Two-sided bounds on the four lowest ¹P° levels of the two-electron ion with Z = 1.5

Two electrons move in continuous space around a fixed nucleus of charge 1.5. In atomic units,
H = p₁²/2 + p₂²/2 − 1.5/r₁ − 1.5/r₂ + 1/r₁₂.
The ¹P° sector has L = 1, odd parity and symmetry in the positions of 1 and 2. Its continuum starts at E∞ = −1.125, the 1s energy of the one-electron ion. Enclose its lowest levels E₁ ≤ E₂ ≤ E₃ ≤ E₄, relative to the binding energies Bₖ = E∞ − Eₖ.

Bounds and the final ranges are rounded outwards (lower ends down, upper ends up). Gaps, shortfalls and percentages in the text come from the printed numbers, unless stated otherwise.

Dropping the repulsion. Removing the positive term 1/r₁₂ lowers every level and leaves the hydrogenic energies −1.125/n₁² − 1.125/n₂², of which those with both particles above 1s lie in the continuum. So E₁ ≥ −1.406250 (1s2p), E₂ ≥ −1.250000 (1s3p), E₃ ≥ −1.195313 (1s4p), E₄ ≥ −1.170000 (1s5p) and E₅ ≥ −1.156250 (1s6p). These products are symmetrized. The radial functions begin 1s ∝ exp(−1.5r), 2p ∝ r exp(−0.75r), 3p ∝ r(1 − 0.25r) exp(−0.5r), 4p ∝ r(1 − 0.375r + 0.0281r²) exp(−0.375r) and 5p ∝ r(1 − 0.45r + 0.054r² − 0.0018r³) exp(−0.3r).

Bazley's projection. Part of the repulsion can be put back: summed over the lowest j of these states, Cauchy–Schwarz gives 1/r₁₂ ≥ Σ |m⟩(D⁻¹)ₘₙ⟨n| with Dₘₙ = ⟨m|r₁₂|n⟩. For 1s2p, 1s3p, 1s4p and 1s5p,
D ≈ [3.41, −1.18, −0.496, −0.300; −1.18, 8.39, −2.50, −1.02; −0.496, −2.50, 15.4, −4.24; −0.300, −1.02, −4.24, 24.4],
D⁻¹ ≈ [0.315, 0.0518, 0.0212, 0.00973; 0.0518, 0.136, 0.0267, 0.0110; 0.0212, 0.0267, 0.0739, 0.0142; 0.00973, 0.0110, 0.0142, 0.0440],
whose diagonal keeps 81%, 80%, 78% and 73% of their mean repulsions 0.390, 0.170, 0.0950 and 0.0606. Adding such a matrix, unrounded, to the j energies and diagonalizing gives the bounds below, for some of the j tried. States left out keep their energies, and are named in brackets where they set a bound.
j | up to | E₁ ≥ | E₂ ≥ | E₃ ≥ | E₄ ≥ | E₅ ≥
1 | 1s2p | −1.250000 (1s3p) | −1.195313 (1s4p) | −1.170000 (1s5p) | −1.156250 (1s6p) | −1.147960 (1s7p)
2 | 1s3p | −1.195313 (1s4p) | −1.170000 (1s5p) | −1.156636 | −1.156250 (1s6p) | −1.147960 (1s7p)
4 | 1s5p | −1.157883 | −1.156250 (1s6p) | −1.147960 (1s7p) | −1.142579 (1s8p) | −1.139106
5 | 1s6p | −1.157883 | −1.147960 (1s7p) | −1.142579 (1s8p) | −1.139328 | −1.138889 (1s9p)
6 | 1s7p | −1.157883 | −1.142579 (1s8p) | −1.139330 | −1.138889 (1s9p) | −1.136250 (1s10p)
8 | 1s9p | −1.157883 | −1.139330 | −1.136250 (1s10p) | −1.134298 (1s11p) | −1.132993
13 | 1s14p | −1.157883 | −1.139330 | −1.132993 | −1.130091 | −1.130000 (1s15p)
14 | 1s15p | −1.157883 | −1.139330 | −1.132993 | −1.130091 | −1.129395 (1s16p)
15 | 1s16p | −1.157883 | −1.139330 | −1.132993 | −1.130091 | −1.128893 (1s17p)
16 | 1s17p | −1.157883 | −1.139330 | −1.132993 | −1.130091 | −1.128525
17 | 1s18p | −1.157883 | −1.139330 | −1.132993 | −1.130091 | −1.128525

Temple and Lehmann. Take the bound on E₅, rounded down, as ρ = −1.12853. No level lies between E₄ and ρ, so (H − E₄)(H + 1.12853) ≥ 0. Any ψ with ⟨H⟩ < −1.12853 and variance σ² then gives E₄ ≥ ⟨H⟩ − σ²/(−1.12853 − ⟨H⟩). Temple's bound uses the fourth Rayleigh–Ritz function, and Lehmann's the function that maximizes the right-hand side, among
ψ = [w₂P(Ω) + w₁P(Ω − 2)] exp(−1.5r₁ − 0.077r₂) + [w₂P(Ω − 2) + w₁P(Ω − 3)] exp(−1.5r₁ − 0.34r₂) + w₂P(Ω − 2) exp(−1.7r₁ − 1.7r₂) + (1 ↔ 2),
where wⱼ = xⱼ + iyⱼ, and each P(n) is any polynomial of degree n in r₁, r₂, r₁₂ (absent for n < 0). For φ = w₂ exp(−1.5r₁ − 0.077r₂), with θᵢ the angle at particle i,
Hφ/φ ≈ −1.1280 − 1.346/r₂ + 1/r₁₂,
[H, r₁₂]φ/φ ≈ −3/r₁₂ + 1.5 cos θ₁ + 0.077 cos θ₂ + w₁/(w₂r₁₂),
so a factor 1 + 0.5r₁₂ cancels φ's pole at r₁₂ = 0. The table gives the Ritz upper bound, that function's variance, the two lower bounds, and the gap from Lehmann to Ritz.
Ω | terms | Ritz | σ² | Temple | Lehmann | gap/B₄ | seconds
1 | 4 | 0.3592 | 4.50 | – | – | – | 0.02
2 | 13 | −1.1275 | 0.00259 | – | – | – | 0.08
3 | 33 | −1.12986 | 6.09e-5 | −1.176 | −1.13041 | 0.11 | 0.2
4 | 69 | −1.12998 | 9.07e-6 | −1.1363 | −1.13011 | 0.026 | 0.5
5 | 126 | −1.129993 | 4.934e-7 | −1.13034 | −1.130052 | 0.012 | 2
6 | 209 | −1.1299937 | 2.94e-8 | −1.130014 | −1.1299999 | 0.0012 | 4
Up to Ω = 2 the Ritz value exceeds −1.12853, so no lower bound is given. At Ω = 3, by the unrounded values, Lehmann gives up about 2.9e-4 in ⟨H⟩ to cut σ² from 6.09e-5 to 8.68e-7. Interval arithmetic certifies −1.1299999 ≤ E₄ ≤ −1.1299937, and the upper bound gives the scale B₄ ≈ 0.004994.

A certificate of 11 terms:
ψ = (1 − 0.112r₂ − 0.000578r₁₂ + 0.00379r₂² + 0.0000144r₁₂² − 0.0000377r₂³ − 0.000000162r₂r₁₂²) w₂ exp(−1.5r₁ − 0.077r₂) + (−0.88 − 0.187r₂ + 0.00732r₁₂) w₂ exp(−1.5r₁ − 0.34r₂) + (−0.144r₂) w₂ exp(−1.7r₁ − 1.7r₂) + (1 ↔ 2)
has ⟨H⟩ ≈ −1.129590 and σ² ≈ 8.90e-7. Subtracting 8.90e-7/0.00106 gives E₄ ≥ −1.13043, which is 0.087 B₄ short of the upper bound. Refitting without each term in turn, with unrounded coefficients, multiplies the shortfall by 2.0, 2.5, 1.0, 3.2, 1.0, 4.3, 1.0, 1.9, 1.4, 1.1, 1.0. With so few terms the bound is still weaker than Bazley's −1.130091.

What mattered for E₄. With the space at Ω = 5 restricted in one way at a time, the unrounded bounds lie this far from the unrounded Ritz value at Ω = 6, in units of B₄:
restriction | terms | Ritz above | Lehmann below
full space | 126 | 8.1e-5 | 0.011
without exp(−1.5r₁ − 0.34r₂) | 96 | 0.0054 | 0.028
without exp(−1.7r₁ − 1.7r₂) | 106 | 2.4e-4 | 0.020
no r₁₂ in P | 57 | 0.0046 | 0.023
even powers of r₁₂ in P | 80 | 8.7e-4 | 0.021
P linear in r₁₂ | 93 | 1.2e-4 | 0.019
P quadratic in r₁₂ | 113 | 8.2e-5 | 0.013
only the factor w₂ | 96 | 8.7e-5 | 0.014
exact cusps for each factor and exponential | 86 | 0.0011 | 0.028

Level 3. The lower bound on E₄, rounded down, now serves as ρ = −1.13, with
ψ = [w₂P(Ω) + w₁P(Ω − 2)] exp(−1.5r₁ − 0.096r₂) + w₂P(Ω − 2) exp(−1.7r₁ − 1.7r₂) + (1 ↔ 2). Its first term has Hφ/φ ≈ −1.1296 − 1.308/r₂ + 1/r₁₂.
Ω | terms | Ritz | σ² | Temple | Lehmann | gap/B₃ | seconds
1 | 4 | −0.0145 | 0.424 | – | – | – | 0.02
2 | 12 | −1.1320 | 3.35e-5 | −1.149 | −1.1349 | 0.37 | 0.06
3 | 28 | −1.13262 | 5.49e-5 | −1.154 | −1.13298 | 0.046 | 0.1
4 | 55 | −1.13276 | 4.27e-5 | −1.149 | −1.13288 | 0.015 | 0.4
5 | 96 | −1.132795 | 1.89e-5 | −1.1396 | −1.132819 | 0.0031 | 0.9
6 | 154 | −1.132799 | 6.445e-6 | −1.1352 | −1.132814 | 0.0019 | 2
7 | 232 | −1.132800 | 1.84e-6 | −1.13346 | −1.132813 | 0.0017 | 6
Up to Ω = 1 the Ritz value exceeds −1.13, so no lower bound is given. So −1.132813 ≤ E₃ ≤ −1.132800, and the upper bound gives the scale B₃ ≈ 0.007800.

A certificate of 10 terms:
ψ = (1 − 0.406r₂ − 0.00613r₁₂ + 0.0313r₂² + 0.000502r₂r₁₂ − 0.00058r₂³ − 0.00000872r₂²r₁₂) w₂ exp(−1.5r₁ − 0.096r₂) + (−2.17r₂ − 0.586r₁ + 0.416r₁₂) w₂ exp(−1.7r₁ − 1.7r₂) + (1 ↔ 2)
has ⟨H⟩ ≈ −1.131255 and σ² ≈ 2.16e-6. Subtracting 2.16e-6/0.001255 gives E₃ ≥ −1.13298, which is 0.023 B₃ short of the upper bound. Refitted without each term in turn, the shortfall grows by factors of 1.3, 2.4, 1.1, 5.0, 1.1, 9.7, 1.1, 1.1, 1.0, 1.0.

Where the slack in E₃ is. By quadrature, each range of the larger distance holds these shares of the Ritz function's probability and variance:
max(r₁, r₂) | probability at Ω = 5 | σ² at Ω = 2 | σ² at Ω = 5
below 0.3 | < 0.1% | 0.1% | 2.9%
0.3 to 4 | 0.7% | 80.3% | 70.3%
4 to 50 | 56.4% | 18.3% | 23.2%
50 to 100 | 42.8% | 1.2% | 2.1%
above 100 | 0.1% | 0.1% | 1.5%

Level 2. The lower bound on E₃, rounded down, now serves as ρ = −1.13282, with
ψ = [w₂P(Ω) + w₁P(Ω − 2)] exp(−1.5r₁ − 0.13r₂) + w₂P(Ω − 2) exp(−1.7r₁ − 1.7r₂) + (1 ↔ 2). Its first term has Hφ/φ ≈ −1.13345 − 1.24/r₂ + 1/r₁₂.
Ω | terms | Ritz | σ² | Temple | Lehmann | gap/B₂ | seconds
1 | 4 | −1.1378 | 1.09e-4 | −1.160 | −1.1455 | 0.56 | 0.03
2 | 12 | −1.1386 | 2.36e-4 | −1.180 | −1.1398 | 0.087 | 0.07
3 | 28 | −1.13880 | 1.68e-4 | −1.167 | −1.13893 | 0.0094 | 0.2
4 | 55 | −1.138847 | 7.36e-5 | −1.152 | −1.138911 | 0.0046 | 0.4
5 | 96 | −1.138861 | 2.30e-5 | −1.1427 | −1.138908 | 0.0034 | 0.9
6 | 154 | −1.138865 | 5.73e-6 | −1.13982 | −1.138905 | 0.0029 | 2
7 | 232 | −1.138866 | 1.18e-6 | −1.13907 | −1.138893 | 0.0019 | 6
At Ω = 2, by the unrounded values, Lehmann gives up about 0.0027 in ⟨H⟩ to cut σ² from 2.36e-4 to 1.19e-5. So −1.138893 ≤ E₂ ≤ −1.138866, and the upper bound gives the scale B₂ ≈ 0.01387.

A certificate of 9 terms:
ψ = (r₂ + 0.132r₁₂ + 0.162r₂² − 0.102r₁r₂ + 0.102r₁r₁₂ − 0.00357r₁₂² − 0.0126r₂³ + 0.00547r₁r₂² − 0.00546r₁r₂r₁₂) w₂ exp(−1.5r₁ − 0.13r₂) + (1 ↔ 2)
has ⟨H⟩ ≈ −1.1346488 and σ² ≈ 7.843e-6. Subtracting 7.843e-6/0.0018288 gives E₂ ≥ −1.138938, which is 0.0052 B₂ short of the upper bound. Refitted without each term in turn, the shortfall grows by factors of 1.4, 1.4, 2.0, 1.4, 1.4, 1.6, 13, 1.6, 1.6.

Lehmann's bound on E₂ at Ω = 5, with other proved values of ρ, each rounded down, and its shortfall from the upper bound −1.138866:
level that ρ bounds, and how | ρ | E₂ ≥ | shortfall/B₂
E₃, Bazley, j = 8 | −1.13625 | −1.1418 | 0.21
E₃, Bazley, j = 17 | −1.133 | −1.139223 | 0.026
E₃, as above | −1.13282 | −1.138908 | 0.0030

Level 1. The lower bound on E₂, rounded down, now serves as ρ = −1.1389, with
ψ = [w₂P(Ω) + w₁P(Ω − 2)] exp(−1.5r₁ − 0.42r₂) + w₂P(Ω − 2) exp(−1.7r₁ − 1.7r₂) + (1 ↔ 2). Its first term has Hφ/φ ≈ −1.2132 − 0.66/r₂ + 1/r₁₂.
Ω | terms | Ritz | σ² | Temple | Lehmann | gap/B₁ | seconds
0 | 1 | −1.138 | 0.0102 | – | – | – | 0.01
1 | 4 | −1.154 | 8.14e-4 | −1.208 | −1.207 | 1.7 | 0.02
2 | 12 | −1.1558 | 4.03e-4 | −1.180 | −1.1655 | 0.31 | 0.06
3 | 28 | −1.15619 | 5.05e-5 | −1.1592 | −1.1577 | 0.048 | 0.2
4 | 55 | −1.156223 | 6.39e-6 | −1.15660 | −1.15634 | 0.0037 | 0.4
5 | 96 | −1.1562268 | 4.85e-7 | −1.156255 | −1.1562343 | 2.4e-4 | 1
6 | 154 | −1.15622706 | 4.87e-8 | −1.1562299 | −1.15622768 | 2.0e-5 | 2
7 | 232 | −1.156227082 | 7.27e-9 | −1.15622751 | −1.15622723 | 4.7e-6 | 6
Up to Ω = 0 the Ritz value exceeds −1.1389, so no lower bound is given. So −1.15622723 ≤ E₁ ≤ −1.156227082, and the upper bound gives the scale B₁ ≈ 0.03123.

A certificate of 8 terms:
ψ = (1 + 0.21r₂ + 0.32r₁₂ − 0.063r₁r₂ + 0.062r₁r₁₂ − 0.035r₁₂² + 0.0078r₂³ + 0.0013r₁₂³) w₂ exp(−1.5r₁ − 0.42r₂) + (1 ↔ 2)
has ⟨H⟩ ≈ −1.15545 and σ² ≈ 9.12e-5. Subtracting 9.12e-5/0.01655 gives E₁ ≥ −1.1610, which is 0.15 B₁ short of the upper bound. Refitted without each term in turn, the shortfall grows by factors of 2.3, 1.4, 2.2, 1.8, 1.8, 1.7, 5.7, 1.5. With so few terms the bound is still weaker than Bazley's −1.157883.

Uncertified moments of three trial functions for E₁, where a cusp is the mean logarithmic slope of ψ at contact:
function | Ritz, Ω = 2 | Lehmann, Ω = 2 | Ritz, Ω = 7
⟨r₁⟩ = ⟨r₂⟩ | 5.199 | 5.305 | 5.516
⟨r₁₂⟩ | 9.466 | 9.677 | 10.10
⟨1/r₁₂⟩ | 0.1285 | 0.1221 | 0.1238
cusp in r₁ (Kato's value: −1.5) | −1.498 | −1.499 | −1.500

Bazley's slack. At j = 17, with an eigenvector of about 0.800 1s3p − 0.531 1s2p − 0.28 1s4p + 0.013 1s5p + …, the bound E₁ ≥ −1.157883 falls short of the best upper bound by 0.053 B₁. By the unrounded bounds, adding the single state 2s2p recovers 2.7% of the shortfall, 2s3p 1.3%, 2p3s 3.5%, 2p3d 21%, 3s3p 0.27% and 3p3d 2.5%. These gains needn't add, and these states together recover 32%.

What follows. Far out, the outer electron feels −0.5/r, so B = 0.125/ν² defines an effective quantum number ν. One unit of energy is about 27.211 eV, and the approximate values come from the lower ends. The last 3 columns show how far each lower bound falls short of the best upper one, divided by that level's scale.
k | Bₖ | ≈ Bₖ in eV | ν | no repulsion | Bazley | Lehmann
1 | 0.031227082 to 0.031227230 | 0.850 | 2.00072 to 2.00074 | 8.0 | 0.053 | 4.7e-6
2 | 0.013866 to 0.013893 | 0.377 | 2.999 to 3.003 | 8.0 | 0.033 | 0.0019
3 | 0.007800 to 0.007813 | 0.212 | 3.999 to 4.004 | 8.0 | 0.025 | 0.0017
4 | 0.0049937 to 0.0049999 | 0.136 | 5.000 to 5.004 | 8.0 | 0.019 | 0.0012